An exciton moving across a magnetic field

An electron and a hole with mass ratio m_h/m_e = 1 have pseudomomentum K = 1 across a field B = 1, which puts their guiding centres K/B = 1 apart. In units with reduced mass and Coulomb coupling 1, their relative motion has H = ½p² + 0.125(x − 1)² + 0.125y² − 1/r. Enclose E, the lowest level with even parity under y → −y and odd parity under z → −z, in the 3D continuum.

Bounds, including intermediate ones, are rounded outwards (lower ones down, upper ones up). Gaps and percentages come from the printed numbers.

Expanded, H = H₀ − 1/r with H₀ = ½p² + 0.125ρ² − 0.25x + 0.125, where ρ² = x² + y². Its normal modes have Ω = 0.5 along x; Ω = 0.5 along y, and motion along z is free. So its spectrum in the sector starts at E₀ = 0.5.

Dropping the harmonic terms leaves the Coulomb level n = 2, so E ≥ −1/8. Giving 0.285p² to the attraction puts its level n = 2 at −0.125/0.57. Then H₀ − 0.285p² starts at 0.5·√0.43 ≥ 0.3278. Together, E ≥ 0.1085. From above, the trial function r e^(−λr) with nℓ, abs(m) = 2p, 0 has ⟨H⟩ = 0.5λ² − 0.5λ + 0.125 + 0.375/λ², and λ = 1.1 gives E ≤ 0.4900.

To prove E ≥ ε, show that H − ε has no negative eigenvalue. For a share t of the kinetic energy, write H − ε = [t(p² + λ²)/2 − 1/r] + W. The bracket is diagonal in the Sturmians, which are Coulomb functions with the common exponent λ and ⟨1/r⟩ = 1. Its entries are tλn − 1, with n = radial nodes + ℓ + 1, so only the first few are negative. If W ≥ 0, then W ≥ WP(PWP)⁻¹PW for any projector P (Aronszajn), and with P on a few Sturmians that leaves a finite matrix. For one function φ, with w = ⟨s, Wφ⟩ on each Sturmian s, the determinant changes sign, so that one negative eigenvalue is lifted, if ⟨φ, Wφ⟩ + Σw²/(tλn − 1) < 0. Sturmians left out of a table have w = 0.

Take t = 0.3, λ = 1.3 and ε = 0.164. Then H₀ − 0.15p² starts at 0.5·√0.7 ≥ 0.41833. That is at least ε + tλ²/2 = 0.4175, so W ≥ 0. For the single Sturmian φ with nℓ, abs(m) = 2p, 0,
  Wφ = [1.82/r − 0.884 + 0.125ρ² − 0.25x]φ.
The table has each operator's element between s and φ at λ = 1. By scaling, w is their sum with the weights −0.884/1.3 = −0.68, 0.125/1.3³ ≈ 0.056896 and −0.25/1.3² ≈ −0.14793, plus 1.82 for s = φ.
s (nℓ, abs(m)) | overlap | ρ² | x | w | tλn − 1 | w²/(tλn − 1)
2p, 0 | 2 | 6 | 0 | 0.8014 | −0.22 | −2.919
3p, 0 | −1 | −9 | 0 | 0.1679 | 0.17 | 0.1658
3d, 1 | 0 | 0 | −3 | 0.4438 | 0.17 | 1.159
4p, 0 | 0 | 9√10/5 | 0 | 0.3239 | 0.56 | 0.1873
4d, 1 | 0 | 0 | √6/2 | −0.1812 | 0.56 | 0.05863
4f, 0 | 0 | −12√10/5 | 0 | −0.4318 | 0.56 | 0.3329
5p, 0 | 0 | −3√5/5 | 0 | −0.07633 | 0.95 | 0.0061
5f, 0 | 0 | 6√5/5 | 0 | 0.1527 | 0.95 | 0.02454
The last column and ⟨φ, Wφ⟩ = 0.8014 add up to −0.18 < 0. That lifts the bracket's only negative entry, so E ≥ 0.164.

Now P takes all Sturmians with n ≤ N. The upper bound is Rayleigh–Ritz's in the same shells, with its own λ, and both are checked in interval arithmetic.
N | functions | λ | t | lower | upper | gap/binding | seconds, given λ
2 | 1 | 1.3 | 0.3 | 0.164 | 0.49 | 1.4 | 0.01
3 | 3 | 1 | 0.39 | 0.195 | 0.37 | 0.74 | 0.01
4 | 7 | 1.2 | 0.28 | 0.216 | 0.316 | 0.42 | 0.02
6 | 22 | 1.2 | 0.26 | 0.242 | 0.277 | 0.15 | 0.02
8 | 50 | 1.5 | 0.175 | 0.2557 | 0.2664 | 0.045 | 0.04
11 | 125 | 2 | 0.105 | 0.2610 | 0.26308 | 0.0088 | 0.1
15 | 308 | 2 | 0.105 | 0.26240 | 0.262600 | 8.4e-4 | 0.6
18 | 525 | 2 | 0.105 | 0.262516 | 0.262560 | 1.9e-4 | 2
The binding energy obeys 0.237440 ≤ E₀ − E ≤ 0.237484, and relative gaps use its lower end. The earlier lower bounds fall short of the best upper one by 163% (free atom), 65% (shared kinetic energy) and 42% (one-function projection).

Keeping only the lowest angular momenta, at N = 15 and the same λ, with t searched afresh:
max ℓ | its weight in ψ at N = 18 (uncertified) | lower | upper
1 | 0.7232 | 0.11 | 0.46
2 | 0.1186 | 0.183 | 0.344
3 | 0.1006 | 0.215 | 0.304
4 | 0.0300 | 0.237 | 0.282
5 | 0.0154 | 0.245 | 0.274

The best Ritz function's moments (uncertified), with the first trial's in brackets, are ⟨1/r⟩ ≈ 0.374 (0.550), ⟨x²⟩ ≈ 1.64 (1.24), ⟨y²⟩ ≈ 0.913 (1.24), ⟨z²⟩ ≈ 9.93 (3.72) and ⟨x⟩ ≈ 0.836 (0).

Other levels, bounded the same way:
sector | level | lower | upper | level − E ≥ | ≤
even in y, even in z | 1 | −0.24520 | −0.24516 | −0.50776 | −0.50767
odd in y, even in z | 1 | 0.58131 | 0.58133 | 0.31875 | 0.31882
odd in y, odd in z | 1 | 0.8042 | 0.8059 | 0.5416 | 0.5434

Varying K/B, which leaves E₀ the same:
K/B | binding at least | at most
0.1 | 0.25972 | 0.25986
0.6 | 0.25135 | 0.25149
1 | 0.23744 | 0.23749
1.3 | 0.22416 | 0.22450